Free energy of a spin-1/2 Heisenberg cluster on a 2×4 grid with both diagonals

Quantum spins a, b, c, d, e, f, g, h of size 1/2 have H = ΣJ S·S′ = a·b + a·f + b·e + c·d + c·h + d·g + e·f + g·h + 2 (a·e + b·c + b·f + b·g + c·f + c·g + d·h + f·g). With ħ and Boltzmann's constant 1, bound F = −T ln Z at T = 1.

Bounds are rounded outwards (lower ones down, upper ones up), and the gaps between them come from the printed numbers.

There are 2⁸ = 256 states. With X = S(S + 1) = 3/4, the means mₙ of Hⁿ over them are m₁ = 0, m₂ = ΣJ²XX′/3 = (8×(3/4)² + 8×4×(3/4)²)/3 = 15/2 and, with twelve triangles, m₃ = (2/3)ΣΠ(JX) − ΣJ³XX′/6 = (2/3)(8×27/32 + 4×27/8) − (81/2)/6 = 27/4. Exact integer traces give the next ones as 1107/8, 2145/8, 56217/16, 152985/16.

Adding angular momenta, b·(a + e) ≥ −1, 2 a·e ≥ −3/2, f·(a + e) ≥ −1, 2 c·(b + f + g) ≥ −5/2, 2 (b·f + b·g + f·g) ≥ −3/2, d·(c + g) ≥ −1, h·(c + g) ≥ −1 and 2 d·h ≥ −3/2, so H ≥ −11. Parallel spins give the ceiling 6.

Z/256 is the mean over the spectrum of φ(x) = exp(−x), whose derivatives alternate in sign. A Gauss, Radau or Lobatto rule replaces the spectrum by a few weighted nodes with the same first K moments. It fixes none, one or both of those two ends as nodes, and the others are the roots of an orthogonal polynomial. By Hermite's remainder it overestimates Z if it has a node at −11, and otherwise underestimates it.
K = 2: Radau gives (15/257) φ(−11) + (242/257) φ(15/22) ≈ 3495 + 0.5, so F ≥ −13.705.
   Radau gives (24/29) φ(−5/4) + (5/29) φ(6) ≈ 2.889 + 0.0004, so F ≤ −6.606.
K = 3: Lobatto gives 0.01701 φ(−11) + 0.8453 φ(−59/78) + 0.1377 φ(6) ≈ 1018 + 2 + 0.0003, so F ≥ −12.473.
   Gauss, from the roots of 10x² − 9x − 75, gives 0.58107 φ((9 − √3081)/20) + 0.4189 φ((9 + √3081)/20) ≈ 5.944 + 0.017, so F ≤ −7.330.
K = 4: Radau, from the roots of 2468x² − 4452x − 16989, gives 0.004601 φ(−11) + 0.6504 φ(−1.872) + 0.3450 φ(3.676) ≈ 275.5 + 4.2 + 0.009, so F ≥ −11.179.
   Radau, from the roots of 154x² + 267x − 648, gives 0.38665 φ(−3.0938) + 0.53533 φ(1.360) + (169/2166) φ(6) ≈ 8.530 + 0.137 + 0.0002, so F ≤ −7.704.
K = 5: Lobatto, from the roots of 120392x² + 112434x − 579425, gives 0.0013156 φ(−11) + 0.45737 φ(−2.710) + 0.47206 φ(1.776) + 0.069252 φ(6) ≈ 78.77 + 6.87 + 0.08 + 0.0002, so F ≥ −9.997.
   Gauss, from the roots of 4056x³ − 4958x² − 70371x + 9807, gives 0.25351 φ(−3.6761) + 0.5672 φ(0.1382) + 0.1793 φ(4.760) ≈ 10.012 + 0.494 + 0.002, so F ≤ −7.897.
K = 6: Radau, from the roots of x³ − 2.2338x² − 15.525x + 9.3800, gives 0.00043860 φ(−11) + 0.31884 φ(−3.311) + 0.52800 φ(0.5694) + 0.15272 φ(4.975) ≈ 26.26 + 8.74 + 0.30 + 0.001, so F ≥ −9.110.
   Radau, from the roots of x³ + 2.23938x² − 11.3480x − 12.1485, gives 0.14926 φ(−4.240) + 0.52148 φ(−0.9659) + 0.27659 φ(2.966) + 0.052670 φ(6) ≈ 10.36 + 1.37 + 0.01 + 0.0001, so F ≤ −8.008.

Twenty traces took 0.02 s. Gaps are relative to −T ln 256 − F, which is 2.53 at the last row's midpoint, and some odd K are skipped.
K | F ≥ | F ≤ | gap
6 | −9.110 | −8.008 | 44%
7 | −8.445 | −8.049 | 16%
8 | −8.206 | −8.069 | 5.4%
9 | −8.110 | −8.075 | 1.4%
10 | −8.089 | −8.078 | 0.43%
12 | −8.07961 | −8.07916 | 0.018%
14 | −8.079206 | −8.079194 | 0.00047%
15 | −8.0791961 | −8.0791947 | 5.5×10⁻⁵%
For the lower bound at K = 6, the bond-by-bond floor −18 gives −12.835, and the floor −6.01 from a certified diagonalization gives −8.172.

The susceptibility has χT = tr M²e^(−H/T)/Z, with M = ΣSᶻ. The same rules bound that trace, on the spectrum weighted by M², and it is divided by the opposite bound on Z. The mean of M² over all states is ΣX/3 = 2, that of M²H is (2/9)ΣJXX′ = 3, and higher powers of H give 20, 315/4, 1927/4, 9687/4. With K = 12:
T | F ≥ | F ≤ | χT ≥ | χT ≤
4 | −23.036 | −23.035 | 1.399 | 1.400
2 | −12.629 | −12.628 | 1.024 | 1.025
1 | −8.080 | −8.079 | 0.587 | 0.588
1/2 | −6.84 | −6.51 | 0.09 | 0.35
1/4 | −8.75 | −6.14 | 3×10⁻⁷ | no useful bound